12 repelling beads joined by 16 springs

Classical beads a to l move in three dimensions. Each of the springs ab, ad, bc, bi, bj, cd, de, dl, ef, fg, fk, fl, gh, hi, hj, hk has the energy r²/2, and each of the 66 pairs of beads adds 1/r, r being their distance. Springs can cross. Enclose the lowest energy E₀.

Bounds are rounded outwards (lower ones down, upper ones up), the best c down, and energies in other dimensions up. Unless stated otherwise, gaps come from the printed bounds.

For any w > 0, 1/r ≥ m(w) − wr²/2 with m = (3/2)w^(1/3), and equality at w = 1/r³. Giving each pair a weight w leaves Σ m(w) plus a quadratic form in the positions, with the matrix Ω = L − L(w), where L is the springs' graph Laplacian and L(w) that of the weights. So Ω ⪰ 0 proves E₀ ≥ Σ m(w).

Equal weights. The degrees are 2, 4, 2, 4, 2, 4, 2, 4, 2, 2, 2, 2, and det(λ − L) = λ(λ − 2)⁵(λ − 4)(λ − 6)(λ² − 6λ + 4)². Its lowest nonzero root, 0.76393, must cover the eigenvalue 12w of L(w), so w = 0.06366 (rounded down) and E₀ ≥ 39.52.

Paths. There are 16, 24, 16, 10 pairs at graph distances D = 1, 2, 3, 4. Try w = c/D³. By Cauchy–Schwarz a pair's r² is at most D times the sum of r² along a shortest path, so it loads each spring there by c/D², shared equally among such paths. The loads, divided by c, are
ab ad bc bi bj cd de dl ef fg fk fl gh hi hj hk: 1 + 3/4 + 3/9 + (5/2)/16 = 2.2396
Loads up to 1 keep Ω ⪰ 0, so c ≈ 0.4465. The unrounded c gives m ≈ 1.1465, 0.5732, 0.3822, 0.2866 and E₀ ≥ 41.08. Testing Ω directly allows c = 0.5416, for 43.81.

Free weights. E is convex in the Gram matrix of the beads, so its minimum in 11 dimensions is easy to find, and its unrounded distances give the best w, here rounded down.
pairs | D | r | w | m | r in 3D
ab ad bc bi bj cd de dl ef fg fk fl gh hi hj hk | 1 | 1.392 | 0.37 | 1.07686 | 1.39
ac el gk ij | 2 | 1.308 | 0.447 | 1.14690 | 1.28
ae ai aj al ce ci cj cl eg ek gi gj gl ik jk kl | 2 | 2.544 | 0.0607 | 0.58950 | 2.39–2.71
bd bh df fh | 2 | 2.134 | 0.102 | 0.70085 | 2.14
af ah be bg bk bl cf ch dg di dj dk eh fi fj hl | 3 | 3.015 | 0.0364 | 0.49712 | 3.03
ag ak cg ck ei ej il jl | 4 | 3.478 | 0.0237 | 0.43086 | 3.37–3.61
bf dh | 4 | 3.017 | 0.0364 | 0.49712 | 3.03
Ω has the diagonal 0.45, 2.134, 0.45, 2.134, 0.45, 2.134, 0.45, 2.134, 0.45, 0.45, 0.45, 0.45, and exact elimination finds only the positive pivots 0.450, 1.25, 0.006, 0.758, 0.141, 0.181, 0.04, 0.04, 0.002, 0.002, 0.002. So E₀ ≥ 46.447. Weights of 14 digits (0.01 s) give 46.483, and with the best of 150 descents in 3D,
46.483 ≤ E₀ ≤ 46.528.

Relative to the upper bound, the gap is 15% with equal weights, 12% with paths, 5.8% with the best c and 0.097% with free weights. The relaxed optimum spans 6 dimensions (numerically), with Σx² = 15.8, 15.8, 0.855, 0.855, 0.855, 0.855 along its principal axes. The trial has Σx² = 16.0, 16.0, 3.30. Of the gap, from unrounded values, 0.2% is the quadratic form Ω, and the tangents lose 99.8%, led by the rows of ae (87.0%), ag (9.1%) and ac (3.3%). The best energies found in 1D (65.145) and in 2D (48.001) obey the same bound.